Diamagnetism and the Landau bound combined

(a) A particle in the plane has H = Π² + V, where Π = p − A and ħ = 2m = 1. The field curl A is B = 3r + 2, and V = r⁴/2. Enclose its lowest energy E₀ over all angular momenta.
(b) As in (a), with B = 9r/2 + 2.

Bounds are rounded outwards (lower ones down, upper ones up). Gaps and percentages come from the rounded numbers as printed.

(a) As [Π₁, Π₂] = iB, Π² − B is a square. By the diamagnetic inequality also Π² ≥ div W − W² for any radial field W, with div W = W′ + W/r. Mixing them in shares θ and 1 − θ gives H ≥ U = V + θB + (1 − θ)(div W − W²).

θ = 1 has U = r⁴/2 + 3r + 2, and so E₀ ≥ 2.

θ = 0 with W = r has
  U = r⁴/2 + (2 − r²) = r⁴/2 − r² + 2
  U − 3/2 = r⁴/2 − r² + 1/2 = (1/2)(r² − 1)² ≥ 0
so E₀ ≥ 3/2 = 1.5.

θ = 3/4 with W = 8r/3 + 1/3 has
  U = r⁴/2 + (3/4)(3r + 2) + (1/4)(−64r²/9 − 16r/9 + 47/9 + 1/(3r)) = r⁴/2 − 16r²/9 + 65r/36 + 101/36 + 1/(12r)
  r(U − 121/36) = r⁵/2 − 16r³/9 + 65r²/36 − 5r/9 + 1/12 = (r − 1)²[(49/108)(r − 3/7)² + r³/2 + 53r²/108] + r⁴/18 ≥ 0
so E₀ ≥ 121/36 > 3.36.

Upper bound. Take A azimuthal, of size r² + r. Radial states see the potential 3r⁴/2 + 2r³ + r². The state ψ = e^(−a²r²/2) has ⟨rⁿ⁺²⟩/⟨rⁿ⟩ = (n + 2)/(2a²) and ⟨r⟩ = √π/(2a), and kinetic energy a². So ⟨H⟩ = a² + 3/a⁴ + 3√π/(2a³) + 1/a², which has a minimum near a = 1.56, and a = 8/5 gives E₀ ≤ 64/25 + 1875/4096 + 375√π/1024 + 25/64 < 4.06.

So 3.36 ≤ E₀ ≤ 4.06, a gap of 18% of ⟨Π²⟩ (3.86). Numerically (uncertified) E₀ ≈ 4.027. On the same scale the lower bounds 2.00, 1.50 and 3.36 miss it by 53%, 65% and 17%, and the upper by 0.85%.

(b) θ = 1 has U = r⁴/2 + 9r/2 + 2, and so E₀ ≥ 2.

θ = 0 with W = r has
  U = r⁴/2 + (2 − r²) = r⁴/2 − r² + 2
  U − 3/2 = r⁴/2 − r² + 1/2 = (1/2)(r² − 1)² ≥ 0
so E₀ ≥ 3/2 = 1.5.

θ = 3/4 with W = 3r + 1/2 has
  U = r⁴/2 + (3/4)(9r/2 + 2) + (1/4)(−9r² − 3r + 23/4 + 1/(2r)) = r⁴/2 − 9r²/4 + 21r/8 + 47/16 + 1/(8r)
  r(U − 63/16) = r⁵/2 − 9r³/4 + 21r²/8 − r + 1/8 = (r − 1)²[(r − 1/3)²(r/2 + 23/24) + (3/8)(r − 2/9)²] ≥ 0
so E₀ ≥ 63/16 > 3.937.

Upper bound. Take A azimuthal, of size 3r²/2 + r. Radial states see the potential 11r⁴/4 + 3r³ + r². The state ψ = e^(−a²r²/2) has ⟨rⁿ⁺²⟩/⟨rⁿ⟩ = (n + 2)/(2a²) and ⟨r⟩ = √π/(2a), and kinetic energy a². So ⟨H⟩ = a² + 11/(2a⁴) + 9√π/(4a³) + 1/a², which has a minimum near a = 1.70, and a = 5/3 gives E₀ ≤ 25/9 + 891/1250 + 243√π/500 + 9/25 < 4.712.

So 3.937 ≤ E₀ ≤ 4.712, a gap of 17% of ⟨Π²⟩ (4.56). Numerically (uncertified) E₀ ≈ 4.6740. On the same scale the lower bounds 2.000, 1.500 and 3.937 miss it by 59%, 70% and 16%, and the upper by 0.83%.